The Ising ferromagnet in a field on the edge-decorated triangular lattice, from its Lee–Yang zeros

The infinite edge-decorated triangular lattice has sites A, B, C and D in each cell (r₁,r₂). The bonds are A–B, A–B(−1,0), B–C, B–C(1,−1), B–D, B–D(0,−1) and their translates, where a bare letter means cell 0. Relative to all spins up, each bond of unlike spins has weight u = e^(−2βJ) = 2/3, and each down spin z = e^(−2βh) = 1/3. Bound p = lim (ln Z)/N per site.

Bounds, including that on the zeros' angle, are rounded outwards (lower ones down, upper ones up). Gaps come from the printed numbers.

By Lee and Yang all zeros lie at z = e^(iθ), so p is the mean of g(x) = ½ ln(4/9 + (1/3)x) over x = 2 − 2cos θ in [0, 4], and g's derivatives alternate in sign. The cluster expansion p = Σ bₖzᵏ gives cₖ = ⟨cos kθ⟩ = −k bₖ, and then ⟨x⟩ = 2 − 2c₁, ⟨x²⟩ = 6 − 8c₁ + 2c₂, and so on.

A cell has three sites of coordination 2 and one site of coordination 6, six bonds, no triangles and no four-rings. Expanding the density of down spins on Weitz's tree of self-avoiding walks gives, per cell of four sites:
4b₁ = 3u² + u⁶, so c₁ = −259/729
4b₂ = −(3/2)u⁴ + 6u⁶ − 6u⁸ − (1/2)u¹², so c₂ ≈ 0.003756
4b₃ = 16u⁶ − 36u⁸ + 24u¹⁰ − 12u¹² + 9u¹⁴ + (1/3)u¹⁸, so c₃ ≈ −0.2661
4b₄ = 20u⁶ − (363/4)u⁸ + 156u¹⁰ − 185u¹² + 174u¹⁴ − 81u¹⁶ + 18u¹⁸ − 12u²⁰ − (1/4)u²⁴, so c₄ ≈ 0.02440
4b₅ = 15u⁶ − 120u⁸ + (2253/5)u¹⁰ − 1076u¹² + 1626u¹⁴ − 1452u¹⁶ + 857u¹⁸ − 480u²⁰ + 189u²² − 24u²⁴ + 15u²⁶ + (1/5)u³⁰, so c₅ ≈ 0.03166
4b₆ = 6u⁶ − 90u⁸ + 780u¹⁰ − 3426u¹² + 8214u¹⁴ − 12018u¹⁶ + 12448u¹⁸ − 10386u²⁰ + 6528u²² − 2724u²⁴ + 1020u²⁶ − (729/2)u²⁸ + 30u³⁰ − 18u³² − (1/6)u³⁶, so c₆ ≈ −0.01396
The next cₖ are about 0.0876, 0.0331, −0.0195, 0.0451, −0.0529.

For k = 0, 1, …, the moments mₖ = ⟨xᵏ⟩ begin 1, 1976/729, 4703126/531441, then about 31.2357, 114.308, 426.491. The means of (4 − x)xᵏ begin 940/729, 1058890/531441, then about 4.16339, 10.6348, 30.7404. These means, and the rules and series below, use the unrounded cₖ.

A Gauss, Radau or Lobatto rule replaces the spectrum by a few weighted nodes with the same moments up to order K, fixing none, one or both ends of x's range as nodes. The others are the roots of a polynomial that is orthogonal under the weight which vanishes at those ends. The rule integrates a Hermite interpolant of g, whose remainder has one sign, so rules with a node at 0 give lower bounds and the others upper bounds.
K = 1: Lobatto gives (235/729) g(0) + (494/729) g(4) ≈ −0.131 + 0.195, so p ≥ 0.064.
   Gauss gives g(1976/729), so p ≤ 0.150.
K = 2: Radau gives 0.1698 g(0) + 0.8302 g(3.265) ≈ −0.069 + 0.177, so p ≥ 0.108.
   Radau gives 0.5253 g(1.545) + 0.4747 g(4) ≈ −0.011 + 0.137, so p ≤ 0.126.
K = 3: Lobatto gives 0.0839716 g(0) + 0.4991226 g(2.089545) + 0.416906 g(4) ≈ −0.034048 + 0.032910 + 0.119936, so p ≥ 0.1187.
   Gauss, from the roots of x² − 4.82348x + 4.22458, gives 0.3816 g(1.150) + 0.61842 g(3.6734) ≈ −0.03606 + 0.15837, so p ≤ 0.1224.
K = 4: Radau, from the roots of x² − 5.26320x + 5.66024, gives 0.0430659 g(0) + 0.392985 g(1.5068) + 0.563949 g(3.75636) ≈ −0.01746 − 0.01076 + 0.14905, so p ≥ 0.12083.
   Radau, from the roots of x² − 3.873941x + 2.757318, gives 0.2934 g(0.9397) + 0.367313 g(2.93424) + 0.33926 g(4) ≈ −0.04071 + 0.06473 + 0.09760, so p ≤ 0.12162.

Gaps are relative to the last row's midpoint, p ≈ 0.121, and K = 9 is skipped.
K | p ≥ | p ≤ | gap/p
5 | 0.12125 | 0.12145 | 0.17%
6 | 0.121365 | 0.121410 | 0.037%
7 | 0.121390 | 0.121402 | 0.0099%
8 | 0.1213967 | 0.1213994 | 0.0022%
10 | 0.12139867 | 0.12139884 | 0.00014%
11 | 0.121398762 | 0.121398805 | 3.6×10⁻⁵%
These rules and 11 exact moments took 0.4 s. The cluster expansion begins with about 0.1184 − 0.0002087 + 0.003285 − 7.531×10⁻⁵ ≈ 0.1214. Over a range of z, K = 8 gives:
z | p ≥ | p ≤
1/10 | 0.035597 | 0.035598
1/4 | 0.090058 | 0.090059
1/3 | 0.121396 | 0.121400
1/2 | 0.187548 | 0.187615
3/4 | 0.2968 | 0.2981
9/10 | 0.3660 | 0.3702

The magnetization is M = ⟨(8/9)/(4/9 + (1/3)x)⟩. That function's derivatives have the opposite signs, so the K = 11 rules swap sides and give 0.74518500 ≤ M ≤ 0.74518591. The lowest node of the upper rule for p, x = 0.521, proves that zeros come within 0.739 radians of z = 1.